Diffusion coefficient of an exclusion process whose hops depend on four neighbours

Each site of an infinite chain is empty (0) or holds a particle (1). Strings of adjacent sites change at these rates:
001000 ⇌ 000100: 1 both ways
001001 ⇌ 000101: 3 both ways
001010 ⇌ 000110: 3 both ways
001011 ⇌ 000111: 3 both ways
011000 ⇌ 010100: 3 both ways
011001 ⇌ 010101: 5 both ways
011010 ⇌ 010110: 5 both ways
011011 ⇌ 010111: 1 both ways
101000 ⇌ 100100: 3 both ways
101001 ⇌ 100101: 5 both ways
101010 ⇌ 100110: 5 both ways
101011 ⇌ 100111: 1 both ways
111000 ⇌ 110100: 3 both ways
111001 ⇌ 110101: 1 both ways
111010 ⇌ 110110: 1 both ways
111011 ⇌ 110111: 1 both ways
In equilibrium the sites are independent, and 0, 1 have probabilities 1/2, 1/2. Particles are conserved, so there is no gap: if nothing else is conserved, hydrodynamics predicts that a wave of small wave number k relaxes at the rate Dk². Bound the Green–Kubo coefficient D.

Bounds are rounded outwards (lower ones down, upper ones up). Percentages come from the printed bounds, and the one after “at least” is rounded down.

The density is 1/2, and the particle number's variance per site is χ = 1/4. By the Varadhan–Spohn formula, Dχ is the infimum of ΣPc(d + δG)². The sum is over the forward moves, of probability P, rate c and particle displacement d, and δG is the change in any weighted count G of local patterns. G = 0 gives Dχ ≤ (1/64) + (1/64)(3) + (1/64)(3) + (1/64)(3) + (1/64)(3) + (1/64)(5) + (1/64)(5) + (1/64) + (1/64)(3) + (1/64)(5) + (1/64)(5) + (1/64) + (1/64)(3) + (1/64) + (1/64) + (1/64) = 11/16, so D ≤ 11/4.

Upper bounds. Let N count a pattern, with * for any site. Scaling one count optimally removes b²/A, where b = ΣPc·d·δG and A = ΣPc·δG². For G = N(1*11) − N(11*1), the flux Pc splits by (d, δG) as (1, −1): 25/128, (1, 0): 35/128, (1, 1): 23/128, (1, 2): 5/128. The distinct gains from a pattern of up to 5 sites that contains no 0, alone or less its mirror image:
G | b | A | D ≤
N(1*11) | 1/32 | 1/4 | 2.735
N(1**11) | −1/64 | 7/16 | 2.748
N(1*111) | 1/64 | 1/8 | 2.743
N(1*11) − N(11*1) | 1/16 | 17/32 | 2.721
N(1**11) − N(11**1) | −1/32 | 47/128 | 2.740
N(1*111) − N(111*1) | 1/32 | 7/32 | 2.733
Together, N(1*11) − N(11*1), N(1**11) − N(11**1) and N(1*111) − N(111*1) have A = [[68,−18,24], [−18,47,13], [24,13,28]]/128 and b = (1/16, −1/32, 1/32). The weights −A⁻¹b = (−0.0152, 0.132, −0.191) remove b·A⁻¹b, and give D ≤ 2.706.

Lower bounds. Take other reversible rates a, of either sign, on the same moves, such that forward minus backward rates in a window equal h(window less its last site) − h(window less its first). Then ΣPa·δG = 0 for every G, and Cauchy–Schwarz gives Dχ ≥ (ΣPad)²/Σ(Pa²/c).
With each rule padded to 6 sites, take a = 6 for 001000→000100, 7 for 001001→000101, 11 for 001010→000110, 6 for 001011→000111, 11 for 011000→010100, 12 for 011001→010101, 10 for 011010→010110, 5 for 011011→010111, 7 for 101000→100100, 8 for 101001→100101, 12 for 101010→100110, 7 for 101011→100111, 6 for 111000→110100, 7 for 111001→110101, 5 for 111010→110110, and otherwise 0. Then h = 6[**1**] + [**1*1] + 5[**11*] − 6[**111] − [*1**1] − 4[*1*1*] + 6[*1*11] + 5[*11**] − 6[*111*] − [1**1*] + [1*1**] + 6[11*1*] − 6[111**], where brackets test a pattern. So Dχ ≥ (15/8)²/(193/30), and D ≥ 2.185.

Optimizing over all patterns, or all such rates, within a window:
sites | independent choices of a | D ≥ | D ≤ | seconds
2 | – | – | 2.750 | <0.01
3 | – | – | 2.750 | <0.01
4 | – | – | 2.721 | <0.01
5 | – | – | 2.706 | 0.01
6 | 4 | 2.187 | 2.565 | 0.1
7 | – | – | 2.554 | 0.1
8 | 10 | 2.328 | 2.549 | 0.6
10 | 32 | 2.413 | – | 1

So 2.413 ≤ D ≤ 2.549, a width of 5.3% of the upper bound. The uncorrelated estimate G = 0 is too high by at least 7.8%. With the same rates at other densities (a on 8 sites, G on 7):
density | bound from G = 0 | D ≥ | D ≤
1/10 | 1.746 | 1.721 | 1.735
1/4 | 2.547 | 2.379 | 2.475
3/4 | 1.797 | 1.504 | 1.620
9/10 | 1.170 | 1.096 | 1.115